Temple and Schur bounds for Fe₄ as a sulfide-bridged chain

Sites 1, 4 are Fe²⁺ (s = 2); sites 2, 3 are Fe³⁺ (s = 5/2). H = Σ J Sᵢ·Sⱼ over 3 bonds (model values, cm⁻¹):
J = 450 on 2–3
J = 300 on 3–4
J = 250 on 1–2
Bound E(S), the lowest energy of total spin S, and find the ground state's spin.

Bounds are rounded outwards (lower ones down, upper ones up), and the squared elements w and the terms of Schur's sum are rounded up. Errors and differences come from the printed numbers.

With S(…) summing spins, H is H₀ = 450 S(2,4)·S₃ plus V = 250 S₁·S₂ − 150 S₃·S₄. If S(2,4) and S(2,3,4) have spins a and b, H₀ has Kambe's levels ε = −225 a(a+1) + 225 b(b+1) − 1968.75. Piece by piece,
  250 S₁·S₂ ≥ −250×2×(5/2 + 1) = −1750
  −150 S₃·S₄ ≥ −150×(5/2)×2 = −750
So V ≥ −1750 − 750 = −2500.

By Weyl, a sector's nth level is at least its nth ε − 2500; ρ is this bound for n = 2. Its first Kambe state has ⟨H⟩ = η ≥ E, where each bond of V adds J × projection factors × the dot product of the groups it joins. V's squared elements w to other states follow from 6j symbols, and only nonzero ones are listed. Temple gives E ≥ η − Σw/(ρ − η) if η < ρ. The Schur complement gives E ≥ L if L < ρ and Σ w/(ε − 2500 − L) ≤ η − L.

S = 0, 5 multiplets: (a, b) = (9/2, 2) at ε = −6187.5, (7/2, 2) at −4162.5, (5/2, 2) at −2587.5, (3/2, 2) at −1462.5, …
  η = −6187.5 + 250×(55/54)×(−6) − 150×(4/9)×(−55/4), between −6798.612 and −6798.611, and ρ = −6662.5.
  To (7/2, 2) at −4162.5: w = (250 − 150)²×125/81 < 15433
  Temple: E ≥ −6798.612 − 15433/136.111 ≥ −6912.00.
  Schur: L = −6872.21 works, as 15433/209.71 ≤ 73.593 ≤ 73.598.

S = 1, 13 multiplets: (a, b) = (9/2, 2) at ε = −6187.5, (7/2, 1) at −5062.5, (9/2, 3) at −4837.5, (7/2, 2) at −4162.5, …
  η = −6187.5 + 250×(55/54)×(−5) − 150×(4/9)×(−55/4), between −6543.982 and −6543.981, and ρ = −7562.5.
  To (7/2, 1) at −5062.5: w = 250²×5/4 = 78125
  To (9/2, 3) at −4837.5: w = 250²×1375/1458 < 58943
  To (7/2, 2) at −4162.5: w = (5×250 − 6×150)²×125/2916 < 5252
  To (7/2, 3) at −2812.5: w = 250²×10/729 < 857.4
  Temple fails, as η ≥ ρ.
  Schur: L = −7648.43 works, as 78125/85.93 + 58943/310.93 + 5252/985.93 + 857.4/2335.93 ≤ 909.171 + 189.57 + 5.327 + 0.368 = 1104.436 ≤ 1104.448.

S = 2, 18 multiplets: (a, b) = (9/2, 2) at ε = −6187.5, (7/2, 1) at −5062.5, (9/2, 3) at −4837.5, (7/2, 2) at −4162.5, …
  η = −6187.5 + 250×(55/54)×(−3) − 150×(4/9)×(−55/4), between −6034.723 and −6034.722, and ρ = −7562.5.
  To (7/2, 1) at −5062.5: w = 250²×35/12 < 182292
  To (9/2, 3) at −4837.5: w = 250²×1375/567 < 151566
  To (7/2, 2) at −4162.5: w = (250 − 2×150)²×125/324 < 964.6
  To (7/2, 3) at −2812.5: w = 250²×20/567 < 2205
  Temple fails, as η ≥ ρ.
  Schur: L = −7707.12 works, as 182292/144.62 + 151566/369.62 + 964.6/1044.62 + 2205/2394.62 ≤ 1260.49 + 410.059 + 0.924 + 0.921 = 1672.394 ≤ 1672.397.

S = 3, 20 multiplets: (a, b) = (9/2, 2) at ε = −6187.5, (7/2, 1) at −5062.5, (9/2, 3) at −4837.5, (7/2, 2) at −4162.5, …
  η = −6187.5 + 0 − 150×(4/9)×(−55/4) = −31625/6, between −5270.834 and −5270.833, and ρ = −7562.5.
  To (7/2, 1) at −5062.5: w = 250²×10/3 < 208334
  To (9/2, 3) at −4837.5: w = 250²×1375/378 < 227348
  To (7/2, 2) at −4162.5: w = 150²×125/81 < 34723
  To (7/2, 3) at −2812.5: w = 250²×10/189 < 3307
  Temple fails, as η ≥ ρ.
  Schur: L = −7683.6 works, as 208334/121.1 + 227348/346.1 + 34723/1021.1 + 3307/2371.1 ≤ 1720.347 + 656.886 + 34.006 + 1.395 = 2412.634 ≤ 2412.766.

Diagonalization certifies −6805.4734 ≤ E(0) ≤ −6805.4733. Errors from that upper end, relative to η − E ≈ −6798.611 + 6805.4733 = 6.8623, with Schur and Ritz keeping the lowest Kambe states exactly:
  Weyl: ≥ −8687.5 (27426%)
  Temple: ≥ −6912.00 (1552%)
  1 state: ≥ −6872.21 (973%), ≤ −6798.611 (100%)
  2 states: ≥ −6805.524 (0.74%), ≤ −6805.435 (0.56%)
  3 states: ≥ −6805.4735 (<0.01%), ≤ −6805.4731 (<0.01%)
Second-order perturbation theory, −6798.611 − 15433/2025 ≈ −6806.23, is too low by 11% of η − E.

For other spins Weyl gives E(4) ≥ −8687.5 from (9/2, 2), E(5) ≥ −7337.5 from (9/2, 3), E(6) ≥ −5537.5 from (9/2, 4), and no less for the rest. Schur improves that to E(4) ≥ −7408.92 and E(5) ≥ −5666.69. That leaves S = 0, 1, 2, 3 and 4 open. With every sector diagonalized, E(0) ≤ −6805.4733 and any other spin has E ≥ −6654.38, so 0 is lowest, by at least 151.0933 cm⁻¹.